Second-order bounds on the C4–C8 spin correlation in p-xylylene

p-Xylylene, C₈H₈, is the planar ring C(CH₂)–CH–CH–C(CH₂)–CH–CH, numbered 1 to 6 in that order, with C7 on C1 and C8 on C4. The ring atoms lie on a circle in the yz plane, with z pointing from its centre to C1 and numbers increasing from +z towards +y, and outside bonds are radial (120° angles within substituents). Its bonds, and their symmetric copies, are C1–C2 = 1.46, C2–C3 = 1.36, C1–C7 = 1.36 and C–H = 1.09 Å. Ĥ is the Coulomb Hamiltonian of 8 π electrons (48 more are frozen) in 8 orbitals: π₁² π₂² π₃² π₄² of Hartree–Fock (RHF) in cc-pVDZ, and the 4 virtual π combinations closest to the STO-3G space. Its rounded integrals define a finite-basis problem, not the continuum one. Energies are in Eh, with totals counted from E(RHF) = −307.572 Eh. The Fock levels are π₁ −0.508 (17% each on C1 and C4), π₂ −0.406 (25% each on C1 and C4), π₃ −0.363, π₄ −0.267 (27% each on C7 and C8), π₅ 0.145 (25% each on C7 and C8), π₆ 0.267, π₇ 0.329 (27% each on C1 and C4) and π₈ 0.476 (18% each on C1 and C4). Percentages are uncertified weights of orbitals on atoms and, below, of vectors in excitations i → a of the RHF determinant (only the largest are listed).

ψ is the lowest of 480 ¹Ag states (in D₂h), and A is the C4–C8 spin correlation, the scalar product of the π spins on the two atoms, averaged over its D₂h images. Operators are projected on these states. Atomic orbitals are the valence STO-3G functions, projected on the active orbitals and Löwdin-orthogonalized. Enclose ⟨A⟩ in ψ with a width quadratic in the error of the trial states φ: Ritz vectors in the Hartree–Fock determinant's Krylov spaces. A sharp floor under the second level may be used. Bounds are rounded outwards. Widths are taken from the printed bounds; other table entries, intermediate steps and diagnostics use unrounded values.

As exceptions, shares of the width and ratios quoted in the text come from the printed numbers. The bound s on the sine of φ's angle to ψ is rounded up.

On the ¹Ag states, verified factorizations give A₋ = −0.75 ≤ A ≤ A₊ = 0.25. The second ¹Ag level (30% π₄² → π₅²), rounded down, is β = 0.153. A verified Cholesky factorization of Ĥ − β plus a rank-one term proves that only ψ lies below it (this step needs the whole matrix, and is not timed below). Let E and a be the means in φ, r = (Ĥ − E)φ, σ = ‖r‖ and f = (A − a)φ. By Temple and Eckart, the sine of φ's angle to ψ is at most s = σ/√(σ² + (β − E)²).

For x ⊥ φ, subtracting [Ĥ, |x⟩⟨φ| − |φ⟩⟨x|] from A leaves ⟨A⟩ unchanged since ψ is an eigenstate (the hypervirial theorem). In φ, the mean becomes a′ = a − 2⟨r, x⟩ and the spread ρ = ‖f − Kx‖, where K is Ĥ − E projected off φ. Splitting ψ along and across φ then puts ⟨A⟩ between a′ ∓ 2sρ + s²(A∓ − a′ ∓ 2σ‖x‖), and solving Kx ≈ f removes the term linear in s.

Krylov 8 has E = −0.1018 and σ = 0.005009, so s = 0.005009/√(0.005009² + 0.2548²) ≈ 0.0197. It has a = −0.413019, ‖f‖ = 0.2732 and ⟨r, f⟩ = −0.000331. On f, K has mean 0.65268 and root mean square 0.70584, so the best multiple is x = (0.65268/0.70584²) f = 1.31 f, with ρ = 0.2732×√(1 − (0.65268/0.70584)²) ≈ 0.104. With x minimizing ρ among m vectors f, Kf, …:
m | ms | ρ | ‖x‖ | a′ | 2sρ | lower | upper
0 | – | 0.273 | 0 | −0.413019 | 0.0107 | −0.424 | −0.402
1 | 3 | 0.104 | 0.358 | −0.412150 | 0.00409 | −0.4164 | −0.4078
2 | 12 | 0.0507 | 0.489 | −0.411414 | 0.00199 | −0.4136 | −0.4091
4 | 20 | 0.0202 | 0.565 | −0.410856 | 0.000796 | −0.4118 | −0.4098
8 | 28 | 0.00157 | 0.592 | −0.410734 | 6.19×10⁻⁵ | −0.41093 | −0.41041
16 | 38 | 7.02×10⁻⁶ | 0.592 | −0.410731 | 2.76×10⁻⁷ | −0.41087 | −0.41047

At m = 16 the bounds are −0.410731 − 2.76×10⁻⁷ − 0.000386×(0.339 + 0.0059) and −0.410731 + 2.76×10⁻⁷ + 0.000386×(0.661 + 0.0059). The two terms in ρ are then 0.14% of the width, against 97% at m = 0. The last x is 24% π₄ → π₇, 22% π₂ → π₅ and 7.2% π₂ π₄ → π₅ π₇, and its largest contributions to a′ − a are 0.0010 (π₄ → π₇) and 0.0010 (π₂ → π₅).

Diagonalization gives −0.4107065, from which these errors are counted. Each row uses the first m within 15% of its best width (before clipping to A's range), and the last column divides its width by 0.115, the distance from RHF's −0.296 to the uncertified true −0.411 (A₋ or A₊ marks a bound no better than that):
φ | dimension | σ | s | error of a | of the last a′ | width at m = 0 | m used | lower | upper | relative width
RHF | 1 | 0.270 | 0.870 | 0.11 | −0.026 | 1.0 | 1 | A₋ | A₊ | 8.7
Krylov 2 | 2 | 0.126 | 0.466 | 0.023 | −0.0035 | 0.72 | 8 | −0.53 | −0.23 | 2.6
Krylov 4 | 4 | 0.0324 | 0.127 | −0.0060 | −0.00074 | 0.17 | 8 | −0.419 | −0.399 | 0.17
Krylov 6 | 6 | 0.0117 | 0.0461 | −0.0047 | −0.00015 | 0.054 | 8 | −0.4118 | −0.4092 | 0.023
Krylov 8 | 8 | 0.00501 | 0.0197 | −0.0023 | −2.5×10⁻⁵ | 0.022 | 16 | −0.41087 | −0.41047 | 0.0035
Krylov 12 | 12 | 0.000645 | 0.00254 | −7.1×10⁻⁵ | −2.8×10⁻⁷ | 0.0029 | 16 | −0.4107090 | −0.4107024 | 5.7×10⁻⁵

From Krylov 2 to Krylov 12, s falls 180-fold, the plain width 250-fold and the corrected one 45000-fold. The RHF value, −0.29603089, is first excluded by Krylov 4, and Krylov 12 proves that correlation in this space lowers ⟨A⟩ by 0.1146715 to 0.1146782. ⟨A⟩ is negative, as Krylov 2 is the first to prove. Since separable states of two orbitals cannot go below −1/4, these two are entangled.